Quantum Max Cut on the Grötzsch graph, with weights

On 11 qubits, hᵢⱼ = (1 − SWAPᵢⱼ)/2 projects on a singlet. Bound the top eigenvalue λ of Σ w hᵢⱼ over the 20 edges:
w = 3 on 1–2, 1–4, 2–3, 3–5, 4–5
w = 2 on 1–7, 1–9, 2–6, 2–8, 3–7, 3–10, 4–6, 4–10, 5–8, 5–9, 6–11, 7–11, 8–11, 9–11, 10–11

Bounds are rounded outwards (lower ones down, upper ones up). Percentages come from the printed bounds, and the share of λ that the matching achieves is rounded down.

Any state's score bounds λ from below. A maximum cut, {1,2,5,10,11} | {3,4,6,7,8,9}, misses 1–2, 3–7, 4–6, 10–11, and scores 36/2 as a product state. Singlets on the matching 1–7, 2–3, 4–10, 5–8, 6–11 leave 1/4 on the other edges, and score 11 + 34/4 = 19.5.

From above, a star of d edges has Σh ≤ (d+1)/2, so the positive parts of 2⟨h⟩ − 1 form a fractional matching. Its dual, yᵢ + yⱼ ≥ w with y = 3/2 on {1…5,11} and 1/2 on {6…10}, gives λ ≤ (45 + 11.5)/2 = 28.25.

Squares of Hermitian operators are nonnegative, and expand by h² = h and {hᵢⱼ, hᵢₖ} = (hᵢⱼ + hᵢₖ − hⱼₖ)/2. Images are under the 10 symmetries generated by (2 4)(3 5)(7 9)(8 10) and (1 2)(3 4)(6 7)(8 9).
  (9 − 3(h₁,₂ + h₁,₄) − 4(h₁,₇ + h₁,₉))² = 81 − 28.5(h₁,₂ + h₁,₄) − 36(h₁,₇ + h₁,₉) − 4.5h₂,₄ − 6(h₂,₇ + h₂,₉ + h₄,₇ + h₄,₉) − 8h₇,₉, weight 1, 5 images
  (2 − (h₁,₇ + h₃,₇ + h₇,₁₁))² = 4 − 2(h₁,₇ + h₃,₇ + h₇,₁₁) − 0.5(h₁,₃ + h₁,₁₁ + h₃,₁₁), weight 1, 5 images
  (3 − (h₆,₁₁ + h₇,₁₁ + h₈,₁₁ + h₉,₁₁ + h₁₀,₁₁))² = 9 − 3(h₆,₁₁ + h₇,₁₁ + h₈,₁₁ + h₉,₁₁ + h₁₀,₁₁) − 0.5(h₆,₇ + h₆,₈ + h₆,₉ + h₆,₁₀ + h₇,₈ + h₇,₉ + h₇,₁₀ + h₈,₉ + h₈,₁₀ + h₉,₁₀), weight 12
The weighted sum is ≥ 0, with constant 5×81 + 5×4 + 12×9 = 533. Dropping non-edges, each coefficient of −h should reach 19w:
  1–2, 1–4, 2–3, 3–5, 4–5: 2×28.5 = 57
  10 edges like 1–7: 36 + 2 = 38
  6–11, 7–11, 8–11, 9–11, 10–11: 2 + 12×3 = 38
So λ ≤ 533/19 < 28.0527.

Diagonalization certifies 24.3868 ≤ λ ≤ 24.3869. Measured from the lower end, the stars are 16% off and these squares 15%. At level k of a hierarchy, a semidefinite program finds the best sum of squares of degree-k polynomials in Paulis or swaps:
  Pauli level 1 (9 moments): λ ≤ 35.4001, 45% off
  swap level 1 (123 moments): λ ≤ 25.5495, 4.8% off
  Pauli level 2 (123 moments, 0.1 s): λ ≤ 25.1702, 3.2% off
  swap level 1 plus products of two edges (629 moments, 1 s): λ ≤ 24.4576, 0.29% off

Uncertified ⟨h⟩ at swap level 1 (in brackets, one of several top eigenstates, symmetrized), for one edge of each symmetry class: 0.54 (0.54) on 1–2, 0.60 (0.56) on 1–7, 0.54 (0.51) on 6–11.

Total spin 11/2 scores 0. For each lower total spin S, the top eigenvalue, and its bound from swap level 1 with ⟨hS²⟩ = S(S+1)⟨h⟩ imposed:
  S = 9/2, irrep [10,1], dimension 11 − 1 = 10: x/2 ≈ 7.955, where x⁴ − 35x³ + 421x² − 2100x + 3724 = 0; bound 8.097
  S = 7/2, irrep [9,2], dimension 55 − 11 = 44: 14.355; bound 15.262
  S = 5/2, irrep [8,3], dimension 165 − 55 = 110: 20.204; bound 20.920
  S = 3/2, irrep [7,4], dimension 330 − 165 = 165: 23.237; bound 24.431
  S = 1/2, irrep [6,5], dimension 462 − 330 = 132: 24.387; bound 25.513
Only S = 1/2 and 3/2 have bounds reaching λ.

By the printed squares alone, the matching achieves 19.5/28.0527 ≥ 69.5% of λ. With an integral matching the star formula would read (45 + 11)/2 = 28, which the squares miss but diagonalization confirms.